Moment hierarchy for the spin-1 Heisenberg model on a bond-depleted face-centred cubic lattice, J = (1, 1, 1, 1)

Spins 1 sit on an infinite face-centred cubic lattice with 1/6 of its bonds removed. Its 3D cell has two sites (A1, A2), and A2(−1,1,−1) is A2 shifted by (−1,1,−1) cells. Each cell's ten bonds form four symmetry classes:
class 1, J₁ = 1: A1–A2, A1–A2(−1,1,−1) (making chains)
class 2, J₂ = 1: A1–A1(1,0,0), A2–A2(1,0,0) (making chains)
class 3, J₃ = 1: A1–A1(0,1,0), A1–A1(1,−1,0), A2–A2(0,1,0), A2–A2(1,−1,0) (making sheets)
class 4, J₄ = 1: A1–A2(0,1,0), A1–A2(0,0,−1) (making chains)
H = Σ J Sᵢ·Sⱼ counts each bond once, with ħ = 1. Bound the ground-state energy per site, e.

Bounds and proved ranges are rounded outwards (lower ends down, upper ends up). Gaps and percentages come from the printed numbers.

Let c₁, c₂, c₃, c₄ be the means of ⟨S·S⟩ over each class. Then e = c₁ + c₂ + 2c₃ + c₄. Adding angular momenta shows 2c₁ + 2c₂ + 2c₄ ≥ −7 on a six-arm star (A1, A2, A1(1,0,0), A1(−1,0,0), A2(0,1,0), A2(0,0,−1), A2(−1,1,−1)), c₂ + 2c₃ ≥ −3 on a triangle (A1, A1(1,0,0), A1(0,1,0)) and c₁ + c₃ + c₄ ≥ −3 on a triangle (A1, A2, A2(0,1,0)). Multiplying by 1/6, 2/3 and 2/3 and summing gives e ≥ −5.1667.

Any state bounds e from above. These repeat a unit along the given cell vectors, perhaps with commuting or disjoint gates on top, so that interval arithmetic can evaluate them on the infinite lattice.
optimized unit | repeated by | e ≤
six unentangled spins | (1,1,0) (1,−1,1) (1,−2,0) | −2.5 + 10⁻⁶
six spins with 30 commuting gates exp(−iθSᶻSᶻ), one a bond, in local axes | (1,1,0) (1,−1,1) (1,−2,0) | −2.7584
one 6-site cluster | (1,1,0) (1,−1,1) (1,−2,0) | −2.5979
one 6-site cluster joined by two 3-site gates | (1,1,0) (1,−1,1) (1,−2,0) | −2.6612

The matrix ⟨P†Q⟩ over any list of operators is positive semidefinite in every state. A ground state averaged over symmetries keeps its energy, so entries can be equated under translations and 4 point operations, and many vanish or coincide by spin symmetries and time reversal. Optimizing over the remaining entries, or moments, is a semidefinite program, whose dual certificate is verified in interval arithmetic. The list is centred on A1, with 1 included, and reach is the sum of an operator's sites' distances from the centre, in bonds. For example, with A1, A2, A1(1,0,0) as sites 0 to 2, the matrix's real part, summed over components, includes
P \ Q | S₀ | S₁ | S₂ | iS₀×S₁ | iS₀×S₂
S₀ | 2 | c₁ | c₂ | −c₁ | −c₂
S₁ | c₁ | 2 | ⟨S₁·S₂⟩ | c₁ | 0
S₂ | c₂ | ⟨S₁·S₂⟩ | 2 | 0 | c₂
iS₀×S₁ | −c₁ | c₁ | 0 | 4 − c₁ − ⟨(S₀·S₁)²⟩ | 2⟨S₁·S₂⟩ − Re⟨(S₀·S₁)(S₀·S₂)⟩
iS₀×S₂ | −c₂ | 0 | c₂ | 2⟨S₁·S₂⟩ − Re⟨(S₀·S₁)(S₀·S₂)⟩ | 4 − c₂ − ⟨(S₀·S₂)²⟩

rung | operators added (how many) | moments | e ≥ | relative gap to −2.7584 | uncertified c₁, c₂, c₃, c₄ | seconds
1 | Sᵢ to reach 1 (11) | 19 | −5.2069 | 89% | −1.19, −1.66, −0.58, −1.19 | <0.1
2 | Sᵢ to reach 2 (47) | 103 | −5.2069 | 89% | −1.19, −1.66, −0.58, −1.19 | <0.1
3 | Sᵢ·Sⱼ on bonds to reach 2 (22) | 199 | −5.2069 | 89% | −1.19, −1.66, −0.58, −1.19 | <0.1
4 | Sᵢ×Sⱼ on bonds to reach 3 (88) | 1324 | −3.2343 | 17% | −0.71, −0.92, −0.45, −0.71 | 0.9
5 | rank-2 SᵢSⱼ on bonds to reach 2 (22) | 1324 | −3.2343 | 17% | −0.71, −0.92, −0.45, −0.71 | 0.9
6 | Sᵢ to reach 3 (125); Sᵢ·Sⱼ on bonds to reach 4 (146); Sᵢ×Sⱼ on bonds to reach 4 (146); rank-2 SᵢSⱼ on bonds to reach 4 (146) | 3472 | −3.1944 | 16% | −0.70, −0.90, −0.45, −0.70 | 13
Rank 2 is the symmetric traceless part of the tensor product. The levels of a two-arm star require 2c₂ ≥ −3, but rungs 1, 2 and 3 have −3.32, −3.32 and −3.32. Rung 4 has −1.84.

Starting from rung 5's −3.2343, each group of operators is either dropped or extended by one shell, and the extensions' gains were used to choose rung 6:
operators | e ≥ if dropped | next reach (how many) | moments | e ≥ if extended
Sᵢ | −4.9633 | 3 (125) | 1524 | −3.1970
Sᵢ·Sⱼ on bonds | −4.1188 | 3 (88) | 1820 | −3.2343
Sᵢ×Sⱼ on bonds | −5.2069 | 4 (146) | 2292 | −3.2256
rank-2 SᵢSⱼ on bonds | −3.2343 | 3 (88) | 1820 | −3.2343
Dropping Sᵢ×Sⱼ on bonds costs most, 1.9726 or 414% of that rung's gap. Of the extensions that were run, that of Sᵢ gains most, 0.0373 or 7.8% of that rung's gap.

Rung 6 raises the −5.1667 worked out above to −3.1944, with a separate certificate that isn't printed. So −3.1944 ≤ e ≤ −2.7584, which is 0.2584 to 0.6944 below the unentangled state's −2.5. Minimizing and maximizing a mean under rung 5 and e ≤ −2.7584 bounds it too.
symmetry-averaged mean | rung 6, uncertified | best trial state | proved range
c₁ | −0.698 | −0.553 | −1.337 to 0.269
c₂ | −0.895 | −0.553 | −1.396 to 0.029
c₃ | −0.451 | −0.549 | not run
c₄ | −0.698 | −0.553 | −1.337 to 0.269
S·S on A1–A2(1,0,0) (2 steps) | 1.177 | not run | ≥ −0.028
S·S on A1–A2(1,1,0) (2 steps) | −0.063 | not run | ≥ −1.360
S·S on A1–A2(2,0,0) (3 steps) | −0.925 | not run | −1.628 to 0.966
S·S on A1–A2(2,−1,0) (3 steps) | −0.114 | not run | not run

At other values of J₃, rung 5 and a state with commuting gates, its repeating unit and angles chosen afresh for each row, give these bounds, beside the rung's uncertified means:
J₃ | e ≥ | e ≤ | relative gap | c₁ | c₂ | c₃ | c₄ | S·S on A1–A2(1,0,0)
0.25 | −2.9363 | −2.6740 | 9.8% | −0.88 | −1.19 | 0.03 | −0.88 | 0.74
0.5 | −2.9568 | −2.6756 | 11% | −0.83 | −1.18 | −0.12 | −0.83 | 0.89
0.75 | −3.0543 | −2.6816 | 14% | −0.77 | −1.09 | −0.28 | −0.77 | 1.03
1.25 | −3.4962 | −3.0373 | 15% | −0.65 | −0.71 | −0.59 | −0.65 | 1.25
1.5 | −3.8200 | −3.3230 | 15% | −0.60 | −0.53 | −0.70 | −0.60 | 1.26
2 | −4.6110 | −3.9095 | 18% | −0.48 | −0.14 | −0.88 | −0.48 | 1.10